Bazley against Temple for masses 1.2, 1 and 10 and charges −3/2, −1 and 10

In the 3D continuum (ħ = 1), three particles with masses 1.2, 1 and 10 and charges −3/2, −1 and 10 have
H = 5p₁²/12 + p₂²/2 + p₃²/20 + 3/(2r₁₂) − 15/r₁₃ − 10/r₂₃.
E is the bottom of the spectrum at zero total momentum.

Final and intermediate bounds are rounded outwards (lower ones down, upper ones up), with the masses around a fixed centre rounded up. Gaps come from the printed bounds.

1. Bazley's projection. Since p₃² = (p₁ + p₂)² = 0.4p₁² − 2p₂²/3 + (5/3)(0.6p₁ + p₂)², the kinetic energy is at least that of masses 1.15 and 1.08 around a fixed centre. Without 3/(2r₁₂) the ground state is exp(−69r₁₃/4 − 10.8r₂₃), at −1035/8 − 54 = −1467/8, and the next level is 81/2 higher. That alone gives E ≥ −183.38. The bare ground state has ⟨r₁₂⟩ = 3/(69/2) + 3/21.6 − (3·(69/4)² + 7·(69/4)·10.8 + 3·10.8²)/(2·28.05³) ≤ 0.1682, so by Cauchy–Schwarz 3/(2r₁₂) is at least (3/2)/0.1682 times its projector. That lifts this one state and leaves the next level where it is.
E ≥ −1467/8 + min((3/2)/0.1682, 81/2) ≥ −174.46. It also shows that H's second level is at least −142.88.

2. Unscreened exponents. For ψ = exp(−16.1r₁₃ − 9.09r₂₃),
Hψ/ψ = −99846073/600000 + 2/(75r₁₃) − 0.001/r₂₃ + 3/(2r₁₂) − 14.6349·cos θ, with θ the angle at 3.
1/r₁₃ has mean and standard deviation 16.1, and 1/r₂₃ has 9.09; cos θ has mean 0 and variance 1/3. These are independent. Particle 2's cloud has the potential 1/r − (9.09 + 1/r)e^(−18.18r), and ⟨1/r₁₂²⟩ = ∫k dk/((1 + k²/1036.84)(1 + k²/330.5124))².
⟨1/r₁₂⟩ = 16.1·9.09·(16.1² + 3·16.1·9.09 + 9.09²)/25.19³ ≈ 7.149775
⟨1/r₁₂²⟩ = 2·146.349²·341.8381/176.5819² − 8·146.349⁴·ln(16.1/9.09)/176.5819³ ≈ 88.60028, so Var(1/r₁₂) ≈ 37.481
⟨1/(r₁₂r₁₃)⟩ = 16.1²·9.09·34.28/25.19² ≈ 127.2917, so their covariance is about 12.180
⟨1/(r₁₂r₂₃)⟩ = 9.09²·16.1·41.29/25.19² ≈ 86.56497, so their covariance is about 21.574
⟨cos θ/r₁₂⟩ = 146.349²/25.19³ ≈ 1.3400
H's mean is −99846073/600000 + (2/75)·16.1 − 0.001·9.09 + (3/2)·7.149775, between −155.27 and −155.26, so E ≤ −155.26. Its variance, about ((2/75)·16.1)² + (0.001·9.09)² + 14.6349²/3 + (9/4)·37.481 + 0.08·12.180 − 0.003·21.574 − 43.9047·1.3400, is at most 97.99.
Temple's inequality, mean − variance/(second level − mean), gives E ≥ −155.27 − 97.99/(155.26 − 142.88) ≥ −163.19.

3. Screened exponents. For ψ = exp(−16r₁₃ − 8.3r₂₃),
Hψ/ψ = −944137/6000 − 1/(15r₁₃) − 0.87/r₂₃ + 3/(2r₁₂) − 13.28·cos θ.
1/r₁₃ has mean and standard deviation 16, and 1/r₂₃ has 8.3.
⟨1/r₁₂⟩ = 16·8.3·(16² + 3·16·8.3 + 8.3²)/24.3³ ≈ 6.694093
⟨1/r₁₂²⟩ = 2·132.8²·324.89/187.11² − 8·132.8⁴·ln(16/8.3)/187.11³ ≈ 78.02074, so Var(1/r₁₂) ≈ 33.210
⟨1/(r₁₂r₁₃)⟩ = 16²·8.3·32.6/24.3² ≈ 117.3068, so their covariance is about 10.201
⟨1/(r₁₂r₂₃)⟩ = 8.3²·16·40.3/24.3² ≈ 75.22612, so their covariance is about 19.665
⟨cos θ/r₁₂⟩ = 132.8²/24.3³ ≈ 1.2291
H's mean is −944137/6000 − (1/15)·16 − 0.87·8.3 + (3/2)·6.694093, between −155.61 and −155.60, so E ≤ −155.60. Its variance, about ((1/15)·16)² + (0.87·8.3)² + 13.28²/3 + (9/4)·33.210 − 0.2·10.201 − 2.61·19.665 − 39.84·1.2291, is at most 84.46.
Temple's inequality gives E ≥ −155.61 − 84.46/(155.60 − 142.88) ≥ −162.25.

4. Retuned exponents, aimed at Temple's bound. For ψ = exp(−16r₁₃ − 8.6r₂₃),
Hψ/ψ = −240217/1500 − 1/(15r₁₃) − 0.54/r₂₃ + 3/(2r₁₂) − 13.76·cos θ.
1/r₁₃ has mean and standard deviation 16, and 1/r₂₃ has 8.6.
⟨1/r₁₂⟩ = 16·8.6·(16² + 3·16·8.6 + 8.6²)/24.6³ ≈ 6.86533
⟨1/r₁₂²⟩ = 2·137.6²·329.96/182.04² − 8·137.6⁴·ln(16/8.6)/182.04³ ≈ 81.9025, so Var(1/r₁₂) ≈ 34.770
⟨1/(r₁₂r₁₃)⟩ = 16²·8.6·33.2/24.6² ≈ 120.783, so their covariance is about 10.938
⟨1/(r₁₂r₂₃)⟩ = 8.6²·16·40.6/24.6² ≈ 79.3913, so their covariance is about 20.349
⟨cos θ/r₁₂⟩ = 137.6²/24.6³ ≈ 1.2718
H's mean is −240217/1500 − (1/15)·16 − 0.54·8.6 + (3/2)·6.86533, between −155.56 and −155.55, so E ≤ −155.55. Its variance, about ((1/15)·16)² + (0.54·8.6)² + 13.76²/3 + (9/4)·34.770 − 0.2·10.938 − 1.62·20.349 − 41.28·1.2718, is at most 76.40.
Temple's inequality gives E ≥ −155.56 − 76.40/(155.55 − 142.88) ≥ −161.59.

Result: −161.59 ≤ E ≤ −155.60. Relative to the trial state's total binding, 155.60, the gaps are 17.9% (no repulsion), 12.1% (Bazley), 4.9% (Temple, unscreened exponents), 4.3% (Temple, screened exponents) and 3.8% (Temple, retuned exponents). A large basis gives −155.77 (uncertified), 5.82 above the lower bound and 0.17 below the upper. By Eckart's inequality, the ground state's weight in exp(−16r₁₃ − 8.3r₂₃) is at least (155.60 − 142.88)/(161.59 − 142.88) ≥ 0.67.

Second case. Three particles with masses 1.2, 1 and 10 and charges −1, −1 and 20 have
H = 5p₁²/12 + p₂²/2 + p₃²/20 + 1/r₁₂ − 20/r₁₃ − 20/r₂₃.

1. Bazley's projection. Since p₃² = (p₁ + p₂)² = p₁²/10 − p₂²/9 + (10/9)(0.9p₁ + p₂)², the kinetic energy is at least that of masses 1.19 and 1.02 around a fixed centre. Without 1/r₁₂ the ground state is exp(−23.8r₁₃ − 20.4r₂₃), at −238 − 204 = −442, and the next level is 153 higher. That alone gives E ≥ −442. The bare ground state has ⟨r₁₂⟩ = 3/47.6 + 3/40.8 − (3·23.8² + 7·23.8·20.4 + 3·20.4²)/(2·44.2³) ≤ 0.09981, so by Cauchy–Schwarz 1/r₁₂ is at least 1/0.09981 times its projector.
E ≥ −442 + min(1/0.09981, 153) ≥ −431.99. It also shows that H's second level is at least −289.

2. Unscreened exponents. For ψ = exp(−21.4r₁₃ − 18.2r₂₃),
Hψ/ψ = −118769/300 − 2/(75r₁₃) + 0.02/r₂₃ + 1/r₁₂ − 38.948·cos θ, with θ the angle at 3.
1/r₁₃ has mean and standard deviation 21.4, and 1/r₂₃ has 18.2; cos θ has mean 0 and variance 1/3. These are independent. Particle 2's cloud has the potential 1/r − (18.2 + 1/r)e^(−36.4r), and ⟨1/r₁₂²⟩ = ∫k dk/((1 + k²/1831.84)(1 + k²/1324.96))².
⟨1/r₁₂⟩ = 21.4·18.2·(21.4² + 3·21.4·18.2 + 18.2²)/39.6³ ≈ 12.278136
⟨1/r₁₂²⟩ = 2·389.48²·789.2/126.72² − 8·389.48⁴·ln(21.4/18.2)/126.72³ ≈ 257.62061, so Var(1/r₁₂) ≈ 106.87
⟨1/(r₁₂r₁₃)⟩ = 21.4²·18.2·57.8/39.6² ≈ 307.21074, so their covariance is about 44.459
⟨1/(r₁₂r₂₃)⟩ = 18.2²·21.4·61/39.6² ≈ 275.73761, so their covariance is about 52.276
⟨cos θ/r₁₂⟩ = 389.48²/39.6³ ≈ 2.4428
H's mean is −118769/300 − (2/75)·21.4 + 0.02·18.2 + 12.278136, between −383.83 and −383.82, so E ≤ −383.82. Its variance, about ((2/75)·21.4)² + (0.02·18.2)² + 38.948²/3 + 106.87 − (4/75)·44.459 + 0.04·52.276 − 77.896·2.4428, is at most 422.5.
Temple's inequality, mean − variance/(second level − mean), gives E ≥ −383.83 − 422.5/(383.82 − 289) ≥ −388.29.

3. Retuned exponents, aimed at Temple's bound. For ψ = exp(−21.3r₁₃ − 18r₂₃),
Hψ/ψ = −389.922 − 0.12/r₁₃ − 0.2/r₂₃ + 1/r₁₂ − 38.34·cos θ.
1/r₁₃ has mean and standard deviation 21.3, and 1/r₂₃ has 18.
⟨1/r₁₂⟩ = 21.3·18·(21.3² + 3·21.3·18 + 18²)/39.3³ ≈ 12.17746
⟨1/r₁₂²⟩ = 2·383.4²·777.69/129.69² − 8·383.4⁴·ln(21.3/18)/129.69³ ≈ 253.4395, so Var(1/r₁₂) ≈ 105.15
⟨1/(r₁₂r₁₃)⟩ = 21.3²·18·57.3/39.3² ≈ 302.9711, so their covariance is about 43.591
⟨1/(r₁₂r₂₃)⟩ = 18²·21.3·60.6/39.3² ≈ 270.7772, so their covariance is about 51.583
⟨cos θ/r₁₂⟩ = 383.4²/39.3³ ≈ 2.4217
H's mean is −389.922 − 0.12·21.3 − 0.2·18 + 12.17746, between −383.91 and −383.90, so E ≤ −383.90. Its variance, about (0.12·21.3)² + (0.2·18)² + 38.34²/3 + 105.15 − 0.24·43.591 − 0.4·51.583 − 76.68·2.4217, is at most 397.9.
Temple's inequality gives E ≥ −383.91 − 397.9/(383.90 − 289) ≥ −388.11.

Result: −388.11 ≤ E ≤ −383.90. Relative to the trial state's total binding, 383.90, the gaps are 15.1% (no repulsion), 12.5% (Bazley), 1.1% (Temple, unscreened exponents) and 1.1% (Temple, retuned exponents). A large basis gives −384.48 (uncertified). By Eckart's inequality, the ground state's weight in exp(−21.3r₁₃ − 18r₂₃) is at least (383.90 − 289)/(388.11 − 289) ≥ 0.957.